Band bottom of a hexagonal array of quantum dots with space group P3̄m1

A particle in the infinite continuum has H = −∇²/(4π²) + V. The cell is spanned by two unit vectors 120° apart and a perpendicular one of length 1. With centres in fractional coordinates, V = −0.8 in balls of radius 0.23 centred at (1/3, 2/3, 0.15) and (2/3, 1/3, 0.85); and V = 0 elsewhere. Bound its least energy E₀.

Bounds are rounded outwards (lower ones down, upper ones up), and each term in a sum's upper bound is rounded up. Percentage widths come from the printed numbers.

The balls fill f = 2×(4π/3)×0.23³/(√3/2) ≈ 0.1177 of the cell. So ⟨V⟩ ≈ −0.09416, its variance is σ² ≈ 0.06646, and −0.8 ≤ E₀ ≤ −0.0941. Wave vectors are listed in the reciprocal basis, so exp(2πi G·r) is periodic for integers G = (h, j, l), and |G|² = (4/3)[h² + hj + j² + 0.75l²]. The ground state is periodic, and every wave but the constant has kinetic energy t = |G|² ≥ 1. Temple's bound is ⟨V⟩ − σ²/(1 − 0.8 − ⟨V⟩) ≥ −0.321. Capping all those t at 1 lowers H to 1 + V minus the projector on the constant. So E is a lower bound if 1 + V − E is positive, with harmonic mean at least 1. At E = −0.2228 that mean is 1/(0.1177/0.4228 + 0.8823/1.2228) ≈ 1.00008.

The Fourier coefficients are V(G) = V f F S, where F = 3(sin x − x cos x)/x³ at x = 2π|G| × radius, and S is the mean of exp(−2πi G·r) over the centres. Let w sum |V(G)|² over a set of equivalent G, so that by Parseval the w total σ². Off the constant, H ≥ t − 0.8, so by the Schur complement any E below 0.2 with Σ w/(t − 0.8 − E) ≤ ⟨V⟩ − E is a lower bound. Try E = −0.1372, with F and w calculated from unrounded values:

G | count | t | x | F | S | w | w/(t − 0.6628) ≤
(0, 0, 1) | 2 | 1 | 1.45 | 0.806 | 0.588 | 0.003981 | 0.01181
(1, 0, 0) | 6 | 4/3 | 1.67 | 0.748 | −0.5 | 0.007438 | 0.01110
(1, 0, 1) | 6 | 7/3 | 2.21 | 0.590 | −0.995 | 0.01833 | 0.01098
(0, 1, 1) | 6 | 7/3 | 2.21 | 0.590 | 0.407 | 0.00307 | 0.00184
(1, 1, 0) | 6 | 4 | 2.89 | 0.379 | 1 | 0.007631 | 0.00229
(0, 0, 2) | 2 | 4 | 2.89 | 0.379 | −0.309 | 0.000243 | 0.00008
(1, 1, 1) | 12 | 5 | 3.23 | 0.278 | 0.588 | 0.00284 | 0.00066
(2, 0, 0) | 6 | 16/3 | 3.34 | 0.248 | −0.5 | 0.000821 | 0.00018
(1, 0, 2) | 6 | 16/3 | 3.34 | 0.248 | −0.669 | 0.00147 | 0.00032
(0, 1, 2) | 6 | 16/3 | 3.34 | 0.248 | 0.978 | 0.00314 | 0.00068

The remaining 0.0175, or 26% of σ², has t ≥ 19/3 and adds at most 0.00309. The total, 0.04303, is under ⟨V⟩ − E ≥ 0.04304, so E₀ ≥ −0.1372, which beats −0.2228.

In real space, cut out a ball of radius 0.325 around each dot, with a free (Neumann) wall, which can only lower the energy. These don't overlap, and H ≥ 0 between them. At E = −0.3066 the radial solution sin(qr)/r has q ≈ 4.413, no node, and u′/u ≈ −1.607 at r = 0.23. The outer solution, with decay rate 3.479 and no slope at the wall, has the lower value −1.608 there. Joined, they make a positive u with Hu ≥ Eu, so E₀ ≥ −0.3066, which is no better than −0.1372.

Now keep all waves below t = Λ, and write [g] for a function's matrix in them. Schur's bound subtracts ([V²] − [V]²)/(Λ − 0.8 − E) from [V]. Capping the kinetic energy at Λ replaces [V] by [1/(Λ + V − E)]⁻¹ − Λ + E, since a positive g is at least [1/g]⁻¹. Either way, E is a lower bound if t plus that matrix has no eigenvalue below E.

waves | Λ | Ritz (upper) | Schur | capped | width/(⟨V⟩ − E₀) | time
1 | 1 | −0.09 | −0.25 | −0.23 | 489% | 3 ms
21 | 4 | −0.115 | −0.131 | −0.130 | 52% | 5 ms
59 | 19/3 | −0.1216 | −0.1261 | −0.1258 | 15% | 8 ms
145 | 12 | −0.1222 | −0.1241 | −0.1241 | 6.6% | 28 ms
405 | 25 | −0.12268 | −0.12323 | −0.12323 | 1.9% | 0.2 s
1057 | 44 | −0.12277 | −0.12301 | −0.12301 | 0.84% | 2.9 s

So −0.12301 ≤ E₀ ≤ −0.12277. The table's percentages take ⟨V⟩ − E₀ as 0.02861. From 145 waves on, the width falls about as Λ^−1.6. The Ritz state has kinetic energy 0.035, and 20% of its weight in the balls, which fill 12%.

Second-order perturbation theory has Σw/t ≈ 0.00398 + 0.00558 + 0.00786 + 0.00132 + 0.00191 + 0.00006 + 0.00057 + 0.00015 + 0.00028 + 0.00059, plus at most 0.00277. Its energy, in [−0.1193, −0.1164], is provably too high.

At other strengths:

V scaled by | ⟨V⟩ | capped, one wave | E₀ from 405 waves
−1 | 0.0942 | 0.0539 | [0.07504, 0.07533]
0.25 | −0.0235 | −0.0285 | [−0.02508, −0.02505]
1 | −0.0942 | −0.2228 | [−0.12323, −0.12268]
4 | −0.3766 | −2.3597 | [−1.132, −1.116]